Sum-rule bounds on the π polarizability of CH₂CHCHCHCHO

C₅H₆O is the planar all-trans zigzag CH₂–CH–CH–CH–CH–O, numbered 1 to 6 in that order. Its chain bonds lie in the yz plane at ±30° to +y, with the even atoms towards +z, and all its angles are 120°. It has C1–C2 = 1.35, C2–C3 = 1.46, C3–C4 = 1.36, C4–C5 = 1.47, C5–O6 = 1.22 and C–H = 1.09 Å. Ĥ is the Coulomb Hamiltonian of 6 π electrons (38 more are frozen) in 6 orbitals: π₁² π₂² π₃² of Hartree–Fock (RHF) in cc-pVDZ, and the 3 virtual π combinations closest to the STO-3G space. Its rounded integrals define a finite-basis problem, not the continuum one. Energies are in Eh, with totals counted from E(RHF) = −267.669 Eh. The Fock levels are π₁ −0.531 (46% on O6), π₂ −0.453 (32% on C2), π₃ −0.336, π₄ 0.145 (26% on C3), π₅ 0.286 (30% on C5) and π₆ 0.386. Percentages are uncertified weights of orbitals on atoms and, below, of vectors in excitations i → a of the RHF determinant (only the largest are listed).

ψ is the lowest of 175 ¹A′ states (in Cs). An excited state n, at ω above it, has strength s = |⟨n|Y|ψ⟩|², where Y sums the electrons' coordinates. Bound α_yy = 2Σs/ω, and likewise α_zz, in atomic units, from the sums m_k = Σsωᵏ, which are expectation values in ψ, and a sharp floor under ω. Bounds are rounded outwards. Widths are taken from the printed bounds; other table entries, intermediate steps and diagnostics use unrounded values.

Y takes ψ into 174 excited ¹A′ states, as 78% π₃ → π₄ and 4.7% π₂ → π₅. The lowest (21% π₃² → π₄²) has ω ≥ Δ = 0.312. Both ψ and Δ come from an untimed diagonalization, and are then verified. The sums are m₀ = 6.65952, m₁ = 2.47891, m₂ = 0.956675 and m₃ = 0.392376. Putting every ω at Δ gives Unsöld's α_yy ≤ 2m₀/Δ = 13.319/0.312 ≈ 42.7. The mean is a₁ = m₁/m₀ = 0.37224, so by convexity α_yy ≥ 13.319/0.37224 ≈ 35.7. With the variance b₁² = m₂/m₀ − a₁² ≈ 0.00510, the worst case is a 2×2 matrix with elements a₁, b₁ and a* that has one level at Δ. That needs a* = 0.312 + 0.00510/(0.37224 − 0.312) ≈ 0.397, so α_yy ≤ 13.319/(0.37224 − 0.00510/0.3966) ≈ 37.1. From m₃ the true element is a₂ ≈ 0.6964, and 13.319/(0.37224 − 0.00510/0.6964) ≈ 36.49 is a lower bound again. In general the sums through m_2k fix k Lanczos steps, and α_yy = 2m₀/(a₁ − b₁²/(a₂ − b₂²/…)). As the derivatives of 1/ω alternate in sign, this is too low when cut off after a_k (Gauss), and too high when closed by the a* that puts a pole at Δ (Radau):
k | a_k | b_k | a* | α_yy ≥ | ≤ | width/middle
1 | 0.3722 | 0.07139 | 0.3966 | 35.7 | 37.1 | 3.8%
2 | 0.6964 | 0.2596 | 0.5368 | 36.49 | 36.67 | 0.49%
3 | 1.024 | 0.2956 | 0.4915 | 36.575 | 36.594 | 0.052%
4 | 1.209 | 0.4145 | 0.5513 | 36.5817 | 36.5843 | 0.0071%

The 4 steps take 0.7 ms. At k = 2, Gauss puts the rounded strengths 6.377 at 0.357 and 0.282 at 0.711, and Radau 2.502 at 0.312, 4.077 at 0.399 and 0.080 at 0.895. The uncertified spectrum's main lines are 3.65 at 0.346 (59% π₃ → π₄), 2.23 at 0.358 (27% π₃ → π₄) and 0.488 at 0.528 (19% π₂ → π₅). Radau's pole at Δ gives 44% of its bound, but the real level only 1.2% of α_yy. The upper side has 48% of the unrounded slack. The oscillator strengths sum to 2m₁ = 4.96, against 6 active electrons.

Z takes ψ into 174 excited ¹A′ states, as 22% π₁ → π₆, 19% π₂ → π₆ and 16% π₂ → π₅. The lowest (21% π₃² → π₄²) has ω ≥ Δ = 0.312. Here m₀ = 1.546, so α_zz ≤ 3.092/0.312 ≈ 9.92, and then:
k | a_k | b_k | a* | α_zz ≥ | ≤ | width/middle
1 | 0.5484 | 0.1254 | 0.3786 | 5.63 | 6.11 | 8.2%
2 | 0.5663 | 0.2385 | 0.6149 | 5.940 | 6.003 | 1.1%
3 | 0.9748 | 0.3366 | 0.6267 | 5.9769 | 5.9866 | 0.16%

By each table's last row, the difference α_yy − α_zz lies in [30.5951, 30.6074], and its sign is settled at k = 1. At a frequency ν < 0.312, 2/ω becomes 1/(ω − ν) + 1/(ω + ν). At k = 4, the ν² coefficient of α_yy lies in [286.32, 286.69], and α_yy(ν) in:
ν | k = 1 | k = 2 | k = 4
0.094 | [38.2, 40.1] | [39.16, 39.47] | [39.3047, 39.3119]
0.19 | [48.3, 54.3] | [50.6, 52.2] | [51.150, 51.221]
0.28 | [82.4, 147.6] | [93.5, 123.0] | [97.9, 101.5]

Changing C2–C3 from 1.46 Å, with new orbitals:
C2–C3 | Δ | m₀ | a₁ | b₁ | α_yy at k = 1 | at k = 4
1.30 Å | 0.292 | 7.317 | 0.3520 | 0.0700 | [41.5, 43.2] | [42.5122, 42.5157]
1.60 Å | 0.331 | 6.184 | 0.3896 | 0.0710 | [31.7, 32.8] | [32.4321, 32.4341]
1.80 Å | 0.353 | 5.707 | 0.4089 | 0.0688 | [27.91, 28.68] | [28.4544, 28.4558]

So α_yy falls at each step from 1.30 Å to 1.80 Å.